Boundary terms in a cluster bound for the Hubbard model on the checkerboard lattice at n = 1

Spin-½ electrons move on an infinite two-dimensional lattice with sites A and B in each cell. Each cell's bonds, with the far end's cell offset in brackets, are of two types:
  α (sides): A–B, A–B(1,0), B–A(0,1), A–B(1,−1), with t = 1
  β (diagonals): A–A(1,0), B–B(0,1), with t = 0.5
Each site has six bonds.

  H = −Σ_bonds t T_ij + Σ_sites U d_i,

with T_ij = Σ_σ (c†_iσ c_jσ + h.c.), n_i = n_i↑ + n_i↓ and d_i = n_i↑ n_i↓. Here U = 6. There is n = 1 electron per site, and e is the ground-state energy per site.

Take the cluster A01 B01 B10 A11 B11, with sites numbered 1 to 5 in that order. Sites are named by position, so B10 is site B of cell (1,0). Which equalities between the means of equivalent operators raise its lower bound on e most, starting from equal weights?

Bounds are rounded outwards (lower ones down, upper ones up). Gaps and percentages come from the printed numbers.

Averaging a ground state over the lattice's symmetries keeps its energy and gives equivalent terms equal means. All sites are equivalent. So if a cluster operator h has the same total coefficient, for each type of term, as one cell of H − μ Σ n_i, then 2e − 2μ = ⟨h⟩, which is at least the lowest level λ of h over all sectors of particle number and Sᶻ. Each bound has its own best μ, and a cluster's means refer to a mixture of the lowest states of h with the right density. The cluster has the bonds α 12 13 15 34 45, β 14 35. Equal weights give
  h = −0.8(T_12 + T_13 + T_15 + T_34 + T_45) − 0.5(T_14 + T_35) + 2.4(d_1 + d_2 + d_3 + d_4 + d_5) − μ[0.4(n_1 + n_2 + n_3 + n_4 + n_5)],
and e ≥ −1.2630 at μ ≈ 2.51. The largest sector has 100 states. Some of the means that should agree are (uncertified)
  d_1 0.142, d_2 0.141, d_3 0.100, d_4 0.094, d_5 0.100;
  T_12 1.449, T_13 0.611, T_15 0.611, T_34 1.053, T_45 1.053;
  T_14 0.163, T_35 0.013;
  n_1 1.002, n_2 1.065, n_3 1.006, n_4 0.920, n_5 1.006.

Upper bounds come from trial states. Uncorrelated sites, filled at random so as to minimize just the on-site terms, have energy 0. A Hartree–Fock state (local spins up to 0.41, hardly any net spin) gives e ≤ −0.6007. Separate strips holding 7/9 of the bonds, in matrix-product states of bond dimension 120, give e ≤ −0.5807. A gap is the distance from a lower bound to −0.6007, relative to the energy 0.6007 gained over the uncorrelated sites.

If operators F and G are equivalent in the lattice, a multiple of F − G may be added to h, and the best one forces ⟨F⟩ = ⟨G⟩. We write S_i for the spin at i, X_ij = Σ_σ (c†_iσ c_jσ + h.c.) n_i,−σ and Y_ij = Σ_σ (c†_iσ c_jσ + h.c.)(n_i,−σ − n_j,−σ)². For the five types of operator whose means disagree most, among simple ones on up to three orbitals, imposing just the most violated relation gives
  Y_12 − Y_13, with mean 0.885: e ≥ −1.2142;
  T_12 − T_13, with mean 0.838: e ≥ −1.2146;
  n_3 T_12 − n_2 T_13, with mean 0.794: e ≥ −1.2248;
  n_5 T_12 − n_2 T_15, with mean 0.794: e ≥ −1.2248;
  n_3 T_45 − n_4 T_15, with mean 0.533: e ≥ −1.2517.
Each step below makes such trials and keeps the best, reoptimizing all coefficients. An arrow is a translation, and ~ another symmetry.
step | F | G | their sites | ⟨F⟩, ⟨G⟩ before | both after | lower bound | its rise as a share of the starting gap
1 | Y_12 | Y_13 | A01 B01 ~ A01 B10 | 1.317, 0.432 | 0.900 | −1.2142 | 7.4%
2 | X_21 | X_15 | B01 A01 ~ A01 B11 | 0.602, 0.296 | 0.445 | −1.1984 | 2.4%
3 | n_3 S_1·S_5 | n_3 S_4·S_5 | B10 A01 B11 ~ B10 A11 B11 | −0.220, −0.358 | −0.275 | −1.1930 | 0.8%
4 | n_4 S_1·S_3 | n_1 S_3·S_4 | A11 A01 B10 ~ A01 B10 A11 | −0.246, −0.359 | −0.269 | −1.1868 | 0.9%
5 | n_2 d_1 | n_1 d_2 | B01 A01 ~ A01 B01 | 0.101, 0.021 | 0.074 | −1.1456 | 6.2%
6 | X_12 | X_13 | A01 B01 ~ A01 B10 | 0.473, 0.348 | 0.401 | −1.1343 | 1.7%
7 | n_2 | n_4 | B01 ~ A11 | 1.072, 0.967 | 1.033 | −1.1251 | 1.4%
8 | X_35 | X_14 | B10 B11 ~ A01 A11 | 0.168, 0.100 | 0.136 | −1.1218 | 0.5%
9 | T_14 | T_35 | A01 A11 ~ B10 B11 | 0.103, −0.048 | 0.037 | −1.1164 | 0.8%

Steps 1, 2, 3, 4, 5, 6 and 8 bring in operators that h did not contain. Rounded to three decimals, the final certificate, at μ = 2.971, adds to h
  −0.064(Y_12 − Y_13) + 0.356(X_21 − X_15) + 0.167(n_3 S_1·S_5 − n_3 S_4·S_5) + 0.254(n_4 S_1·S_3 − n_1 S_3·S_4) + 1.85(n_2 d_1 − n_1 d_2) + 0.354(X_12 − X_13) + 0.373(n_2 − n_4) + 0.544(X_35 − X_14) + 0.196(T_14 − T_35).
With 0, 1, 2, … electrons the lowest levels are about 0.00, −3.44, −6.64, −7.81, −8.175, −8.175, −8.175, −7.40, −6.20, −3.88, 0.12. The proved minimum gives e ≥ [−8.1751 + 2.971 × 2]/2 ≥ −1.1166. A separate certificate, not shown, has less rounded coefficients, and its own minimum over all particle numbers gives −1.1164.

Optimizing the weights of H's terms imposes 13 relations and gives −1.0997. Whole families, with P_ij = c†_i↑ c†_i↓ c_j↓ c_j↑ + h.c., S_ij = ½ c†_i σ c_j + h.c. (σ being the Pauli matrices) and R_kij = c†_k↑ c†_k↓ (c_i↓ c_j↑ + c_j↓ c_i↑) + h.c., add to that:
family | more relations | lower bound | share of that gap closed
+ X_ij | 14 | −1.0599 | 8.0%
+ d_k S_i·S_j | 12 | −1.0786 | 4.2%
+ P_ij | 5 | −1.0787 | 4.2%
+ R_kij | 12 | −1.0801 | 3.9%
+ n_i n_j | 5 | −1.0811 | 3.7%
+ n_i d_j | 14 | −1.0814 | 3.7%
+ Y_ij | 5 | −1.0832 | 3.3%
+ n_k S_i·S_j | 12 | −1.0844 | 3.1%
+ S_i·S_j | 5 | −1.0851 | 2.9%
+ n_k n_i n_j | 3 | −1.0883 | 2.3%
+ d_k T_ij | 12 | −1.0897 | 2.0%
+ S_k·S_ij | 12 | −1.0905 | 1.8%
+ n_k T_ij | 12 | −1.0906 | 1.8%
+ d_i d_j | 5 | −1.0922 | 1.5%
+ the families on up to two orbitals together | 53 | −1.0409 | 12%
+ the families on up to three orbitals together | 128 | −1.0287 | 14%
The first eight families' largest mismatches at the optimized weights are X_35 0.173 against X_14 0.097; d_3 S_1·S_5 −0.010 against d_1 S_3·S_4 −0.026; P_14 −0.011 against P_35 −0.034; R_314 0.166 against R_135 0.137; n_1 n_4 0.990 against n_3 n_5 0.965; n_2 d_1 0.076 against n_3 d_4 0.062; Y_34 0.771 against Y_12 0.650; n_1 S_3·S_5 0.155 against n_3 S_1·S_4 0.104.
The last row took 15 s from a warm start, and the nine chosen relations reach 63% of its gain over their starting point.

The gap 0.4280 of the best bound splits among the terms of H by the difference of their uncertified means:
term | coefficient per site | mean in the bound | in the best trial state | part of the gap
d_i | 6 | 0.1094 | 0.0826 | −0.161
T_ij on α bonds | −2 | 0.8412 | 0.5395 | 0.603
T_ij on β bonds | −0.5 | 0.0053 | 0.0342 | −0.014

Result: −1.0287 ≤ e ≤ −0.6007, a gap of 71%. The lower bound comes from adding the families on up to three orbitals together, by a separate certificate that is not shown.